Entropy of the three-colouring problem on the Lieb lattice

The infinite Lieb lattice has sites A, B and C in each cell (x,y). The bonds are A–B, A–B(−1,0), A–C, A–C(0,−1) and their translates, where a bare letter means cell 0. Each site has one of the colours a, b, c, and δᵢⱼ is 1 for equal colours and 0 otherwise. The Boltzmann weight has a factor (1 − δᵢⱼ) for each bond. Z sums these weights on a box of N sites with free boundaries. Bound p = lim (ln Z)/N, the entropy per site.

Bounds are rounded outwards (lower ones down, upper ones up). Gaps and percentages come from the printed numbers.

Give the states a, b, c independent probabilities (0, 0, 1) on A; (1/2, 1/2, 0) on B and C, which breaks no exclusion. No state has an entropy above p, so p ≥ 0.4620.

Order the sites by y, then x, then letter, and write the weight as a product of one factor W per site, which depends on that site and on a few earlier ones, its shield. Summing over the last site turns its W into a number R(shield), and so on backwards, so each site multiplies Z by between min R and max R. Moving a positive factor from some sites in one W to their translates in another leaves p unchanged, and can make R more even. Each site is numbered 0, and its shield 1, 2, … is the first k of its list, but always includes those before the semicolon, with which it interacts.
A: B(−1,0), C(0,−1); C(1,−1), C(−1,0), C(2,−1), C(−2,0), C(3,−1), C(−3,0)
B: A; C(1,−1), C(2,−1), C(3,−1), C(−1,0), C(4,−1), C(−2,0), C(5,−1)
C: A; C(−1,0), C(−2,0), B, C(1,−1), C(2,−1), C(−3,0), C(3,−1)
Shield states are listed up to permuting the colours. States that break an exclusion within the shield cannot occur, and are left out.

With nothing moved, only the sites that interact with site 0 matter.
A: W = (1 − δ₀₁)(1 − δ₀₂), so R(aa) = 2, R(ab) = 1.
B: W = (1 − δ₀₁), and R = 2 always.
C: W = (1 − δ₀₁), and R = 2 always.
Hence 1 × 2 × 2 ≤ e^(3p) ≤ 2 × 2 × 2, and 0.462 ≤ p ≤ 0.694.

At k = 2, move factors from 1,2 of A to 0,2 of B.
A: W = (1 − δ₀₁)(1 − δ₀₂) · (1/2)^δ₁₂, and R = 2×1/2 = 1 always.
B: W = (1 − δ₀₁) · 2^δ₀₂, so R(aa) = 2, R(ab) = 2 + 1 = 3.
C: W = (1 − δ₀₁), and R = 2 always.
Hence 1 × 2 × 2 ≤ e^(3p) ≤ 1 × 3 × 2, and 0.462 ≤ p ≤ 0.598.

Next, arbitrary moved factors are optimized for each side separately, the lower one by a local search. The upper bound is then the Markov entropy decomposition, which replaces the entropy per site by that of a site given its shield. Gaps are relative to Δ ≈ 0.561, the midpoint of the best bounds.
k | shield states | p ≥ | p ≤ | gap/Δ | time
1 | 4 | 0.462 | 0.694 | 41% | 0.1 s
2 | 6 | 0.520 | 0.598 | 14% | 0.2 s
3 | 15 | 0.535 | 0.579 | 7.8% | 0.2 s
4 | 37 | 0.540 | 0.578 | 6.8% | 0.3 s
5 | 109 | 0.553 | 0.570 | 3.0% | 0.5 s
6 | 325 | 0.5563 | 0.5655 | 1.6% | 1 s
7 | 973 | 0.5585 | 0.5638 | 0.94% | 7 s
8 | 2,917 | 0.5596 | 0.5625 | 0.52% | 8 s

Adding C(1,−1) for B and C(−1,0) for C at k = 2 divides the gap by 3.0, while adding C(−1,0) for A, C(3,−1) for B and B for C at k = 4 removes 14% of it. The table's lower bounds first beat the product state's at k = 2. The Bethe approximation, 0.5580, lies 0.29% of Δ below the best lower bound. At k = 6, the upper bound is 0.694 with nothing moved, no better with one-site factors, 0.5773 with pairs, 0.5712 with triples and 0.5655 with four-site factors, as with all factors.